Low levels of a Martin-type power law for strangeonium, bounded by tangent power laws

In the continuum in three dimensions, H = −2∇² + V(r), in GeV and GeV⁻¹, for two quarks of mass 0.5, with V(r) = 7r^(1/10) − 8. A level (n,ℓ) has n radial nodes and angular momentum ℓ. Bound (0,0), (0,1), (1,1), (0,3), (1,2), (0,4), (2,1), (1,3) and (3,0), with errors relative to each level's kinetic energy.

Bounds are rounded outwards (lower ones down, upper ones up). Errors and gaps come from the printed numbers.

Here V′ = 0.7/r^(9/10) is positive, and V″ = −0.63/r^(19/10). If V is a convex function of h(r), each tangent c + a h lies below V and bounds every level from below, by min–max. Concavity gives upper bounds. Any contact radius t is valid. The tables round the best t, and give the tangent's a and c, the level in the potential a h, and the bound that results. Errors are measured from the middle of the node count's intervals, in the last table.

For h = −1/r, rV″ + 2V′ = 0.77/r^(9/10) is positive, so V is convex in h. Then a = 0.7t^(11/10) and c = 7.7t^(1/10) − 8. The Coulomb levels give E ≥ c − 0.125a²/N², with N = n + ℓ + 1. This is best where t³V′ = 0.7t^(21/10) equals 4N².
level | N | t | a | c | level of a h | lower | error
(0,0) | 1 | 2.3 | 1.7498 | 0.3688 | −0.3827 | −0.014 | 42%
(0,1) | 2 | 4.4 | 3.5719 | 0.92968 | −0.39870 | 0.530 | 22%
(1,1) | 3 | 6.5 | 5.4866 | 1.2850 | −0.4181 | 0.866 | 44%
(0,3) | 4 | 8.6 | 7.465 | 1.5486 | −0.4354 | 1.113 | 11%
(1,2) | 4 | 8.6 | 7.465 | 1.5486 | −0.4354 | 1.113 | 33%
(0,4) | 5 | 10.6 | 9.3958 | 1.75037 | −0.44141 | 1.308 | 9.1%
(2,1) | 4 | 8.6 | 7.465 | 1.5486 | −0.4354 | 1.113 | 54%
(1,3) | 5 | 10.6 | 9.3958 | 1.75037 | −0.44141 | 1.308 | 27%
(3,0) | 4 | 8.6 | 7.465 | 1.5486 | −0.4354 | 1.113 | 76%

For h = r², rV″ − V′ = −1.33/r^(9/10) is negative, so V is concave in h. Then a = 0.35/t^(19/10) and c = 6.65t^(1/10) − 8. The oscillator gives E ≤ c + M√(2a), with M = 4n + 2ℓ + 3. This is best where t³V′ = 0.7t^(21/10) equals M².
level | M | t | a | c | level of a h | upper | error
(0,0) | 3 | 3.4 | 0.03422 | −0.4843 | 0.7848 | 0.301 | 39%
(0,1) | 5 | 5.5 | 0.01372 | −0.1140 | 0.8283 | 0.715 | 23%
(1,1) | 9 | 9.6 | 0.0047616 | 0.33775 | 0.87828 | 1.217 | 38%
(0,3) | 9 | 9.6 | 0.0047616 | 0.33775 | 0.87828 | 1.217 | 13%
(1,2) | 11 | 11.6 | 0.0033235 | 0.4970 | 0.8968 | 1.394 | 31%
(0,4) | 11 | 11.6 | 0.0033235 | 0.4970 | 0.8968 | 1.394 | 10%
(2,1) | 13 | 13.6 | 0.0024567 | 0.6333 | 0.9112 | 1.545 | 42%
(1,3) | 13 | 13.6 | 0.0024567 | 0.6333 | 0.9112 | 1.545 | 26%
(3,0) | 15 | 15.6 | 0.0018929 | 0.7525 | 0.9229 | 1.676 | 49%

For h = ln r, rV″ + V′ = 0.07/r^(9/10) is positive, so V is convex in h. Then a = 0.7t^(1/10) and c = −8 + 7t^(1/10) − 0.7t^(1/10) ln(t). By scaling, E ≥ c + a[ε − ½ ln(0.5a)], where ε is a node-count bound for −∇² + ln r.
level | ε | t | a | c | level of a h | lower | error
(0,0) | 1.0443 | 2.8 | 0.77591 | −1.0398 | 1.1776 | 0.137 | 3.1%
(0,1) | 1.6411 | 4.9 | 0.820574 | −1.09835 | 1.71217 | 0.6138 | 1.6%
(1,1) | 2.1509 | 7.9 | 0.86072 | −1.1718 | 2.2142 | 1.042 | 3.0%
(0,3) | 2.2841 | 9 | 0.872012 | −1.19589 | 2.35369 | 1.1578 | 0.84%
(1,2) | 2.3874 | 9.9 | 0.88036 | −1.2146 | 2.4630 | 1.248 | 2.4%
(0,4) | 2.4971 | 11 | 0.889687 | −1.23651 | 2.58198 | 1.3454 | 0.69%
(2,1) | 2.4909 | 11 | 0.889687 | −1.23651 | 2.57646 | 1.339 | 3.7%
(1,3) | 2.5797 | 11.9 | 0.896711 | −1.25363 | 2.67290 | 1.4192 | 1.9%
(3,0) | 2.5957 | 12.1 | 0.89821 | −1.2573 | 2.6910 | 1.433 | 4.6%

For h = √r, rV″ + V′/2 = −0.28/r^(9/10) is negative, so V is concave in h. Then a = 1.4/t^(2/5) and c = 5.6t^(1/10) − 8. By scaling, E ≤ c + 2ε(0.5a)^(4/5), where ε is a node-count bound for −∇² + √r.
level | ε | t | a | c | level of a h | upper | error
(0,0) | 1.8334 | 3 | 0.90215 | −1.7497 | 1.9395 | 0.190 | 11%
(0,1) | 2.3005 | 5.1 | 0.72963 | −1.4091 | 2.0536 | 0.645 | 6.0%
(1,1) | 2.8544 | 8.5 | 0.59479 | −1.0637 | 2.1638 | 1.101 | 11%
(0,3) | 2.9545 | 9.2 | 0.576253 | −1.00856 | 2.18364 | 1.176 | 3.3%
(1,2) | 3.1204 | 10.5 | 0.54658 | −0.9155 | 2.2107 | 1.296 | 8.5%
(0,4) | 3.2124 | 11.2 | 0.53265 | −0.8697 | 2.2294 | 1.360 | 2.6%
(2,1) | 3.2859 | 11.8 | 0.521645 | −0.8324 | 2.2426 | 1.411 | 12%
(1,3) | 3.3576 | 12.5 | 0.50976 | −0.7909 | 2.2497 | 1.459 | 6.9%
(3,0) | 3.4522 | 13.3 | 0.49726 | −0.7461 | 2.2676 | 1.522 | 15%

A validated node count gives the true levels. They are shown with the gap between the best bounds above and the uncertified kinetic energy and mean radius:
level | E between | envelope gap | ⟨T⟩ | ⟨r⟩
(0,0) | 0.1491 and 0.1492 | 14% | 0.388 | 3.15
(0,1) | 0.62039 and 0.62040 | 7.6% | 0.410 | 5.26
(1,1) | 1.0550 and 1.0551 | 14% | 0.431 | 8.94
(0,3) | 1.16147 and 1.16148 | 4.2% | 0.436 | 9.38
(1,2) | 1.2585 and 1.2586 | 11% | 0.441 | 11.0
(0,4) | 1.34848 and 1.34849 | 3.3% | 0.445 | 11.4
(2,1) | 1.3555 and 1.3556 | 16% | 0.446 | 12.5
(1,3) | 1.42784 and 1.42785 | 8.9% | 0.449 | 13.0
(3,0) | 1.4536 and 1.4537 | 20% | 0.450 | 14.2

Of the eight steps between these levels in order of energy, the envelopes prove (0,0) < (0,1), (0,1) < (1,1), (1,1) < (0,3), (0,3) < (1,2), (1,2) < (0,4) and (2,1) < (1,3). Convexity in −1/r itself (Baumgartner–Grosse–Martin) puts (1,2) above (0,3), (2,1) above (1,2), (1,3) above (0,4) and (3,0) above (2,1), in fact by 0.097, 0.097, 0.079 and 0.098. Concavity in r² puts (1,1) below (0,3), (1,2) below (0,4) and (2,1) below (1,3), in fact by 0.11, 0.090 and 0.072.